Magnetization steps of spins 1 on a 10-site fragment of the face-centred cubic lattice

All 10 sites have spin s = 1. H = Σ J Sᵢ·Sⱼ over 13 bonds:
J = 1 on 1–3, 1–4, 2–3, 2–5, 3–4, 3–5, 3–6, 6–7, 7–8, 7–9, 7–10, 8–9, 8–10
Bound the lowest energy E(S) of each total spin. With M the total Sᶻ, which M are provably the ground state's in H − hM?

Bounds on E(S) are rounded outwards (lower ones down, upper ones up), and the largest ε is rounded up. Gaps, steps and percentages come from the printed numbers.

The polarized state has E(10) = 13×1 = 13. A magnon Σ uᵢS⁻ᵢ lowers this by ε if εuᵢ = Σⱼ J sⱼ(uᵢ − uⱼ). Here Σⱼ J sⱼ is 2 on {1,2,4,5,6,9,10}, 5 on {3}, 4 on {7} and 3 on {8}, which leads to ε(ε − 1)(ε − 2)(ε − 3)²(ε − 4)(ε − 5)(ε³ − 8ε² + 12ε − 2) = 0. The largest ε is the top root of ε³ − 8ε² + 12ε − 2, just under 6.0807. With each spin split into 2s spins 1/2, magnons are bosons whose hard cores and SᶻSᶻ repulsion (J > 0) only raise the energy, so E(10 − k) ≥ 13 − 6.0807k, and ε is the saturation field.

For S = 6, split H − 3.6M into solvable pieces, whose minima add up to a lower bound. S(A) sums the spins on the sites A, and a ⊗ b → c gives the sizes of two spins and of their sum. M′ is a piece's own M:
  0.6 S₁·S₄ − 1.2M′ is least at 1 ⊗ 1 → 1: 0.6×(−1) − 1.2×1 = −1.8; likewise S₂·S₅
  0.1 S₈·S₉ − 0.2M′ is least at 1 ⊗ 1 → 1: 0.1×(−1) − 0.2×1 = −0.3; likewise S₈·S₁₀
  0.1 S₃·S(1,2,4,6) − 0.4M′ is least at 1 ⊗ 4 → 3: 0.1×(−5) − 0.4×3 = −1.7; likewise S₃·S(1,2,5,6), S₃·S(1,4,5,6) and S₃·S(2,4,5,6)
  0.3 S₃·S(1,2,4,5,6) − 0.4M′ is least at 1 ⊗ 5 → 4: 0.3×(−6) − 0.4×4 = −3.4
  0.3 S₆·S(3,7) is least at 1 ⊗ 2 → 1: 0.3×(−3) = −0.9
  0.2 S₇·S(6,9) − 0.4M′ is least at 1 ⊗ 2 → 1: 0.2×(−3) − 0.4×1 = −1; likewise S₇·S(6,10)
  0.3 S₇·S(6,9,10) − 0.8M′ is least at 1 ⊗ 3 → 2: 0.3×(−4) − 0.8×2 = −2.8
  0.4 S₈·S(9,10) − 1.2M′ is least at 1 ⊗ 2 → 2: 0.4×(−1) − 1.2×2 = −2.8
  0.2 S(1,3,4)² − 0.8M′ is least at spin 1: 0.2×2 − 0.8×1 = −0.4; likewise S(2,3,5)²
  0.25 S(7,8,9)² − M′ is least at spin 1: 0.25×2 − 1×1 = −0.5; likewise S(7,8,10)²
Bonds in several pieces get their full J: 0.4 + 0.3 + 3×0.1 = 1 on 1–3; 0.6 + 0.4 = 1 on 1–4; 2×0.3 + 4×0.1 = 1 on 3–6; 2×0.3 + 2×0.2 = 1 on 6–7; 2×0.5 = 1 on 7–8; 0.5 + 0.3 + 0.2 = 1 on 7–9; 0.5 + 0.4 + 0.1 = 1 on 8–9 (and bonds equivalent by symmetry). The pieces' fields total 1.2 + 0.8 + 4×0.4 = 3.6 on 1, 2, 4, 5; 2×0.8 + 5×0.4 = 3.6 on 3; 0.8 + 7×0.4 = 3.6 on 6; 2×1 + 0.8 + 2×0.4 = 3.6 on 7; 1.2 + 2×1 + 2×0.2 = 3.6 on 8; 1.2 + 1 + 0.8 + 0.4 + 0.2 = 3.6 on 9, 10. Subtract the squares' s(s+1) terms, 5.4. The sum is −2×1.8 − 2×0.3 − 4×1.7 − 3.4 − 0.9 − 2×1 − 2.8 − 2.8 − 2×0.4 − 2×0.5 − 5.4 = −30.1, so at M = S, E(S) ≥ −30.1 + 3.6S.

A moment bound minimizes ⟨H⟩ requiring only ⟨O†O⟩ ≥ 0 for spin polynomials O of a given degree (at degree 3, scalars and vectors on connected sites), and that S² acts as S(S+1) in the moments used. From degree 2 it also uses two facts about a sector's lowest state: ⟨[H, Sᵢ·Sⱼ×Sₖ]⟩ = 0, and ⟨[O, [H, O]]⟩ ≥ 0 for O = Σ c Sᵢ·Sⱼ. At S = 6 the sizes are 18 (<0.1 s), 249 (0.2 s) and 623 (0.6 s) moments. Certified bounds on E(S), with the pieces retuned for each S:
S | multiplets | magnons ≥ | pieces ≥ | degree 1 ≥ | degree 2 ≥ | degree 3 ≥ | trial ≤
9 | 9 | 6.919 | 6.545 | −5.316 | 6.881 | 6.919 | 6.920
8 | 45 | 0.838 | 0.541 | −10.001 | 1.565 | 1.742 | 1.750
7 | 155 | −5.243 | −4.510 | −12.333 | −3.086 | −3.019 | −3.013
6 | 405 | −11.323 | −8.484 | −13.777 | −6.947 | −6.937 | −6.935
5 | 837 | −17.404 | −11.125 | −14.831 | −8.929 | −8.913 | −8.911
4 | 1398 | −23.485 | −13.000 | −15.550 | −10.268 | −10.025 | −9.904
3 | 1890 | −29.565 | −14.352 | −15.933 | −11.250 | −10.993 | −10.889
2 | 2025 | −35.646 | −15.000 | −15.965 | −11.889 | −11.848 | −11.844
1 | 1585 | −41.727 | −15.000 | −15.501 | −12.116 | −11.843 | −11.830
0 | 603 | −47.807 | −15.000 | −14.156 | −11.720 | −11.646 | −11.645

Relative to the spectrum's width, about 13 + 11.844 = 24.844, the worst gaps to the trial energies are 146% for magnons (at S = 0), 14% for pieces (at S = 3), 49% for degree 1 (at S = 9), 1.5% for degree 2 (at S = 4) and 0.49% for degree 3 (at S = 4).

M = S is lowest wherever its trial energy − hS is below the lower bound − hS′ of every other spin S′. That proves these steps below saturation:
  M = 2 between h = 0 and −10.993 + 11.844 = 0.851
  M = 5 between h = −8.911 + 10.025 = 1.114 and −6.937 + 8.911 = 1.974
  M = 6 between h = −6.935 + 8.913 = 1.978 and −3.019 + 6.935 = 3.916
  M = 7 between h = −3.013 + 6.937 = 3.924 and 1.742 + 3.013 = 4.755
  M = 8 between h = 1.75 + 3.019 = 4.769 and 6.919 − 1.75 = 5.169
  M = 9 between h = 6.92 − 1.742 = 5.178 and 13 − 6.92 = 6.08
The widest of these, at 3/5 of the full M, spans 32% of the saturation field. With the upper and lower bounds swapped, the same test shows that S = 0 and 1 are never lowest at any h ≥ 0. The table leaves M = 3 and 4 undecided.